Lehmann's bounds on three ³A₁ levels of two electrons on charges 3/2, 3/2, 3/2, 3/2 and 1/2 (centred tetrahedron, R = 1.5 bohr)

Two electrons move in the continuum around fixed point charges: X(2), X(3), X(4) and X(5) form a regular tetrahedron, at a distance R from X(1) at its centre, where R = 1.5. In atomic units Ĥ = h₁ + h₂ + 1/r₁₂, with h = −∇²/2 − (3/2)/r_X(1) − (3/2)/r_X(2) − (3/2)/r_X(3) − (3/2)/r_X(4) − (1/2)/r_X(5). Energies omit the Coulomb energy among the centres, (3/4)/1.5 + 3·(9/4)/1.5 + 3·(3/4)/2.4495 + 3·(9/4)/2.4495 ≈ 8.674. The point group is C3v, with X(1) at (0, 0, 0.23), X(2) at (0.71, 1.22, −0.27) and X(5) at (0, 0, 1.73) and the others placed by symmetry. In the sector ³A₁ (totally symmetric), the levels are E₀ ≤ E₁ ≤ …, with each multiplet counted once. Enclose the lowest few together.

Energy bounds are rounded outwards (lower ones and ρ down, upper ones up), and certified gaps are rounded up. Heights above E₀ and their percentages come from the printed bounds.

The states of h below −1.08 are counted by the eigenvalues above 1 of its Birman–Schwinger kernel. Expanding that in 1425 Sturmians, with a bound on the rest, shows that eigenvalue number 27 is at most 0.966, so there are only 26: 9×a₁ + 8×e + a₂. Gaussian orbitals |i⟩ approximate those, and 2×e + a₁ more allow for correlation. Bounds on their residuals prove h ≥ Σ eᵢ|i⟩⟨i| − 1.08(1 − P), where P projects on all 31. These are the main ones used below, with their radius about the centre of charge, their mean inverse distance from each kind of centre (which shows where they sit) and their e:

orbital | √⟨r²⟩ | ⟨1/r_X(1)⟩ | ⟨1/r_X(2)⟩ | ⟨1/r_X(5)⟩ | e
1a₁ | 1.04 | 1.53 | 0.72 | 0.58 | −4.491
2a₁ | 1.61 | 0.99 | 0.69 | 0.61 | −2.971
3a₁ | 1.89 | 0.83 | 0.57 | 0.63 | −2.513
4a₁ | 2.2 | 0.54 | 0.49 | 0.62 | −2.006
5a₁ | 3.1 | 0.48 | 0.40 | 0.41 | −1.586
6a₁ | 3.0 | 0.45 | 0.42 | 0.43 | −1.497
7a₁ | 3.4 | 0.45 | 0.36 | 0.35 | −1.337
8a₁ | 3.1 | 0.37 | 0.36 | 0.40 | −1.263

Without repulsion a configuration has its bare energy, the sum of its e. A state with an electron outside P is only known to lie above −4.491 − 1.08 = −5.571, a ceiling on every bound from these orbitals. Bazley's projection restores part of the repulsion: by Cauchy–Schwarz, 1/r₁₂ is at least the operator that is (Q r₁₂ Q)⁻¹ on a set Q of configurations and 0 elsewhere, so that replacement lowers every level.

Alone in Q, a configuration is lifted by 1/⟨r₁₂⟩, which is less than its true ⟨1/r₁₂⟩, while the others stay at their bare energies. The lowest few are:

sector | configuration | bare | ⟨r₁₂⟩ | bare + 1/⟨r₁₂⟩ | ⟨1/r₁₂⟩
³A₁ | 1a₁ 2a₁ | −4.491 − 2.971 = −7.462 | 1.910 | −6.94 | 0.598
³A₁ | 1a₁ 3a₁ | −4.491 − 2.513 = −7.004 | 2.049 | −6.52 | 0.564
³A₁ | 1a₁ 4a₁ | −4.491 − 2.006 = −6.497 | 2.326 | −6.07 | 0.494
³A₁ | 1a₁ 5a₁ | −4.491 − 1.586 = −6.077 | 3.059 | −5.75 | 0.393
³A₁ | 1a₁ 6a₁ | −4.491 − 1.497 = −5.988 | 2.955 | −5.65 | 0.409
³A₁ | 1a₁ 7a₁ | −4.491 − 1.337 = −5.828 | 3.305 | −5.53 | 0.371
³A₁ | 1a₁ 8a₁ | −4.491 − 1.263 = −5.754 | 3.142 | −5.44 | 0.365

That projection supplies a ρ ≤ Eₙ. Take the lowest n Ritz functions ψ of K correlated Gaussians, with upper bounds λ and residuals r = (Ĥ − λ)ψ. If their matrix of (Ĥ − x)(Ĥ − ρ) has k negative eigenvalues, then at least k levels lie between x and ρ, so Eₙ₋ₖ > x. That is Lehmann's bound. Even with half its kinetic energy, h is certified to stay above −5.9. So with T the electrons' kinetic energy and any s > 0, Ĥ + c ≥ (T + s)/2 for c = 11.8 + s/2. Dividing the product by Ĥ + c gives a weighted bound, in which (ρ + c)μ takes the place of ‖r‖² when x is near λ, for a certified μ ≥ 2⟨r|(T + s)⁻¹|r⟩. For comparison, "one by one" estimates the gap from applying that to single functions from the top down, each taking as its ρ the better of the result for the level above and Bazley's bound on it.

³A₁ has 10·9/2 (a₁⊗a₁) + 10·9/2 (e⊗e) = 90 configurations. With Q made from the lowest orbitals:

orbitals | size of Q | E₀ ≥ | E₁ ≥ | E₂ ≥ | E₃ ≥
4 | 1 | −7.004 | −6.939 | −6.497 | −6.077
5 | 3 | −6.934 | −6.514 | −6.497 | −6.077
8 | 7 | −6.929 | −6.511 | −6.077 | −6.064
13 | 16 | −6.916 | −6.504 | −6.061 | −5.988
18 | 31 | −6.914 | −6.494 | −6.059 | −5.754
26 | 64 | −6.912 | −6.493 | −6.048 | −5.734
28 | 72 | −6.909 | −6.491 | −6.048 | −5.733
31 | 90 | −6.907 | −6.489 | −6.043 | −5.728

Take n = 3, ρ = −5.728, s = 2 and c = 12.8. In brackets is each Ritz value's gap to its weighted lower bound, with both rounded outwards:

K | λ₀ | λ₁ | λ₂ | seconds
6 | −6.761 (4.241) | −6.354 (1.484) | −5.825 (1.968) | 0.5
12 | −6.831 (1.745) | −6.405 (0.965) | −5.945 (1.293) | 1.1
24 | −6.868 (0.188) | −6.448 (0.319) | −6.007 (0.736) | 3.2
48 | −6.878 (0.044) | −6.460 (0.082) | −6.020 (0.251) | 10
96 | −6.8815 (0.0092) | −6.463 (0.017) | −6.024 (0.046) | 36
192 | −6.8820 (0.0015) | −6.4642 (0.0025) | −6.0252 (0.0073) | 140

At K = 192, the certified gaps compare with the estimates from the matrix's diagonal alone:

level | ‖r‖²/(ρ − λ) | unweighted gap | μ(ρ + c)/(ρ − λ) | weighted gap | one by one
E₀ | 0.262/1.1540 ≈ 0.23 | 0.25 | 0.000232·7.072/1.1540 ≈ 0.0014 | 0.0015 | 0.0035
E₁ | 0.224/0.7362 ≈ 0.30 | 0.29 | 0.000251·7.072/0.7362 ≈ 0.0024 | 0.0025 | 0.0039
E₂ | 0.207/0.2972 ≈ 0.70 | 0.70 | 0.000303·7.072/0.2972 ≈ 0.0072 | 0.0073 | 0.0072

level | leading configurations (uncertified) | best enclosure | height above E₀
E₀ | 1a₁ 2a₁ 99% | [−6.8835, −6.8820] | —
E₁ | 1a₁ 3a₁ 98% | [−6.4667, −6.4642] | [0.4153, 0.4193] (±0.48%)
E₂ | 1a₁ 4a₁ 97% | [−6.0325, −6.0252] | [0.8495, 0.8583] (±0.52%)